A waveguide of width 4 with two bulges

x | 0 | 6 | 8 | 12 | 14 | 15 | 16 | 20 | 22 | 28
ceiling | 4 | 2 | 2 | 5 | 5 | 4 | 5 | 8 | 5 | 4
floor | 0 | 0 | 0 | 0 | 0 | 0 | 0 | 0 | 0 | 0

Two hard walls run straight between these heights, and level beyond them. Bound the eigenvalues λₙ of −∇² below the continuum.

Bounds are rounded outwards (lower ones down, upper ones up), and all levels with the potential V are rounded down. Gaps and percentages come from the printed numbers.

The continuum's edge is π²/16 = 0.6168503. A cross-section of width w costs at least V = π²/w², so the lowest level of −f″ + Vf is a lower bound. Trial states f(x) times the local transverse ground state instead see W = V + (π²(a² + ab + b²)/3 + (a − b)²/4)/w², where a and b are the floor's and ceiling's slopes. So every level of −f″ + Wf is an upper bound (Born–Huang).

x | w | a, b | Ww²
0 to 6 | 4 to 2 | 0, −1/3 | 28π²/27 + 1/36 = 10.26
6 to 8 | 2 | 0, 0 | π² = 9.870
8 to 12 | 2 to 5 | 0, 3/4 | 19π²/16 + 9/64 = 11.86
12 to 14 | 5 | 0, 0 | π² = 9.870
14 to 15 | 5 to 4 | 0, −1 | 4π²/3 + 1/4 = 13.41
15 to 16 | 4 to 5 | 0, 1 | 4π²/3 + 1/4 = 13.41
16 to 20 | 5 to 8 | 0, 3/4 | 19π²/16 + 9/64 = 11.86
20 to 22 | 8 to 5 | 0, −3/2 | 7π²/4 + 9/16 = 17.83
22 to 28 | 5 to 4 | 0, −1/6 | 109π²/108 + 1/144 = 9.968

At the energy edge − κ², the solution that decays on the left starts with f′/f = κ. By Sturm, a level lies lower exactly if f has a node or ends with f′/f < −κ. In unit steps, integrate with each step's least V at κ = 0.58, and with its largest W at κ = 0.4. The integration carries unrounded values.

to x | w there | least V | f′/f | largest W | f′/f
1 | 11/3 | 0.617 | 0.580 | 0.763 | 0.498
2 | 10/3 | 0.734 | 0.648 | 0.924 | 0.631
3 | 3 | 0.888 | 0.750 | 1.140 | 0.785
4 | 8/3 | 1.097 | 0.876 | 1.443 | 0.962
5 | 7/3 | 1.388 | 1.029 | 1.885 | 1.172
6 | 2 | 1.813 | 1.219 | 2.566 | 1.435
7 | 2 | 2.467 | 1.464 | 2.467 | 1.419
8 | 2 | 2.467 | 1.478 | 2.467 | 1.418
9 | 11/4 | 1.305 | 1.064 | 2.965 | 1.576
10 | 7/2 | 0.806 | 0.792 | 1.568 | 1.106
11 | 17/4 | 0.546 | 0.600 | 0.968 | 0.793
12 | 5 | 0.395 | 0.450 | 0.657 | 0.562
13 | 5 | 0.395 | 0.391 | 0.395 | 0.317
14 | 5 | 0.395 | 0.364 | 0.395 | 0.191
15 | 4 | 0.395 | 0.351 | 0.838 | 0.453
16 | 5 | 0.395 | 0.345 | 0.838 | 0.565
17 | 23/4 | 0.299 | 0.270 | 0.474 | 0.373
18 | 13/2 | 0.234 | 0.175 | 0.359 | 0.196
19 | 29/4 | 0.188 | 0.067 | 0.281 | 0.007
20 | 8 | 0.154 | −0.061 | 0.226 | −0.242
21 | 13/2 | 0.154 | −0.206 | 0.422 | −0.367
22 | 5 | 0.234 | −0.320 | 0.713 | −0.196
23 | 29/6 | 0.395 | −0.303 | 0.427 | −0.283
24 | 14/3 | 0.422 | −0.236 | 0.458 | −0.394
25 | 9/2 | 0.453 | −0.094 | 0.492 | −0.587
26 | 13/3 | 0.487 | 0.110 | 0.531 | −1.205
27 | 25/6 | 0.526 | 0.306 | 0.574 | node
28 | 4 | 0.568 | 0.445 | 0.623 | –

The first ends above −0.58 with no node, so no level is below 0.2804. The second has a node, so λ₁ ≤ 0.4569. These and finer steps give these levels, where with V only the first is a bound:

step | levels with V | with W
1 | 0.2845, 0.4743, 0.5839 | 0.4543, 0.6027
1/4 | 0.3073, 0.5066, 0.6006 | 0.4101, 0.5823
1/32 | 0.3149, 0.5165, 0.6058 | 0.3989, 0.5749

Cutting off a lead 1.5 widths down with a Robin wall of coefficient κ leaves a tail that costs at least its threshold minus κ². So λₙ is at least the smaller of that and the cut region's n-th level, which finite elements bound by Lehmann–Goerisch. The same functions, with tails that decay at the rate κ, give upper bounds. Binding is the edge minus the upper bound.

n | κ | lower | upper | binding/edge | gap/binding
1 | 0.5089 | 0.357723 | 0.357728 | 42.0% | 0.0019%
2 | 0.2599 | 0.549186 | 0.549231 | 11.0% | 0.067%
3 | 0.003974 | 0.616812 | 0.616834 | 0.0026% | 135%

Neumann cuts at x = 0 and 28 leave level 4 at or above 0.7732, so exactly three levels lie below the edge. Of the binding energies of the first two, in steps of 1/32, V gives 117% and 148%, and W gives 84% and 62%.